Ranking 5 shapes of H₅⁴⁺

Shape I: Sites 1–5 are fixed at (0,0,1), (0,1,1), (1,1,1), (2,1,0) and (2,1,1), in units of 2.8.
Shape II: Sites 1–5 are fixed at (0,1,1), (1,1,0), (2,0,0), (2,1,1) and (3,2,1), in units of 2.8/√2.
Shape III: Sites 1–5 are fixed at (0,0,1), (1,0,0), (2,0,1), (3,0,0) and (3,1,1), in units of 2.8/√2.
Shape IV: Sites 1–5 are fixed in the xy plane at (0,0), (0,1), (1,1), (1,2) and (2,1), in units of 2.8.
Shape V: Sites 1–5 are fixed at (0,0,0), (0,2,2), (1,1,1), (2,0,2) and (2,2,0), in units of 2.8/√3.
Each site holds a proton. An electron in ℝ³ has H = −½Δ − Σ Zᵢ/rᵢ in atomic units, Zᵢ being the 5 charges and rᵢ its distances to them. How do I, II, III, IV and V rank by the ground energy E, and by E + U with the nuclear repulsion U?

Bounds are rounded outwards (lower ones down, upper ones up). Differences and the percentage come from the printed bounds.

First, each one's point group, its repulsion, and the upper bound from an atomic orbital exp(−Zᵢrᵢ) on the best site:
I (C₂): U = 4/2.8 + 2/√15.68 + 1/5.6 + 2/√39.2 + 1/√47.04 is in [2.577460, 2.577461]. Site 3 feels the potential 2/2.8 + 2/3.96 ≈ 1.22, and gives E ≤ −1.70.
II (C₁): U = 5/2.8 + 1/√15.68 + 3/√23.52 + 1/√39.2 is in [2.816561, 2.816562]. Site 4 feels the potential 3/2.8 + 1/3.96 ≈ 1.32, and gives E ≤ −1.80.
III (C₁): U = 5/2.8 + 2/√15.68 + 1/√23.52 + 2/√39.2 is in [2.816425, 2.816426]. Site 3 feels the potential 3/2.8 + 1/3.96 ≈ 1.32, and gives E ≤ −1.80.
IV (Cs): U = 4/2.8 + 3/√15.68 + 1/5.6 + 2/√39.2 is in [2.684195, 2.684196]. Site 3 is as in III.
V (Td): U = 4/2.8 + 6/√(62.72/3) is in [2.740798, 2.740799]. Site 3 feels the potential 4/2.8 ≈ 1.43, and gives E ≤ −1.90.

By Lieb's monotonicity theorem, E can't fall if none of the 10 distances shrinks.
E(III) ≤ E(I): going from one to the other stretches R₁₄ from 6.26 to 6.86, R₂₄ from 3.96 to 6.26, R₂₅ from 4.85 to 5.6 and R₃₄ from 2.8 to 3.96.
E(III) ≤ E(IV): going from one to the other stretches R₂₅ from 4.85 to 5.6 and R₄₅ from 2.8 to 3.96.

Write E = −k²/2. Relative to −½Δ + k²/2, each k/rᵢ has the eigenvalue 1/n on the nth shell of Sturmians (hydrogen orbitals with exponent k) about its site. Raising these to 1/(N+1) past shell N can only strengthen the attraction, and dropping them only weaken it, so finite matrices enclose E (Birman–Schwinger). The table has these enclosures, and how many of the 10 pairs they order.
N | I | II | III | IV | V | by E | by E+U | time
2 | [−2.76, −1.04] | [−2.77, −1.17] | [−2.77, −1.16] | [−2.76, −1.09] | [−2.77, −1.11] | 0 | 0 | 70 ms
4 | [−1.92, −1.50] | [−2.03, −1.72] | [−2.02, −1.69] | [−1.97, −1.63] | [−2.01, −1.74] | 0 | 0 | 90 ms
6 | [−1.804, −1.714] | [−1.962, −1.904] | [−1.936, −1.866] | [−1.891, −1.824] | [−1.957, −1.912] | 6 | 4 | 0.3 s
9 | [−1.782, −1.757] | [−1.947, −1.929] | [−1.920, −1.901] | [−1.874, −1.855] | [−1.944, −1.928] | 9 | 7 | 2.8 s

N = 9 leaves open II/V in E, and I/IV, I/V, IV/V in E + U. The ground state is invariant under its point group, and the same shells give a floor ρ under the second invariant level. So an invariant Gaussian trial function with variance σ² has Temple's E ≥ ⟨H⟩ − σ²/(ρ − ⟨H⟩).
I: 295 functions (5.6 s) give E ≤ ⟨H⟩ ≤ −1.772039 and σ² ≤ 3.17×10⁻⁵; with ρ = −1.47, E(I) ≥ −1.772039 − 3.17×10⁻⁵/0.302039 ≥ −1.77215.
II: 565 functions (10 s) give E ≤ ⟨H⟩ ≤ −1.940178 and σ² ≤ 3.04×10⁻⁵; with ρ = −1.67, E(II) ≥ −1.940178 − 3.04×10⁻⁵/0.270178 ≥ −1.94030.
IV: 410 functions (9.1 s) give E ≤ ⟨H⟩ ≤ −1.866923 and σ² ≤ 2.81×10⁻⁵; with ρ = −1.64, E(IV) ≥ −1.866923 − 2.81×10⁻⁵/0.226923 ≥ −1.86705.
V: 89 functions (2.7 s) give E ≤ ⟨H⟩ ≤ −1.9374204 and σ² ≤ 1.95×10⁻⁵; with ρ = −1.37, E(V) ≥ −1.9374204 − 1.95×10⁻⁵/0.5674204 ≥ −1.937455.

With the best bounds above, the differences in E are V − II in [0.00272, 0.00288], III − V in [0.017, 0.037], IV − III in [0.033, 0.054] and I − IV in [0.09477, 0.09502]. So II < V < III < IV < I. The widest enclosure is 11% of the least difference between II and I, 0.168028. Despite a smaller U, V binds the electron better than III. The single orbitals wrongly put V below II. The differences in E + U are I − V in [0.00193, 0.00208], IV − I in [0.01172, 0.01197], II − IV in [0.05898, 0.05924] and III − II in [0.020, 0.040]. So V < I < IV < II < III. V beats I and V beats IV in spite of more repulsion.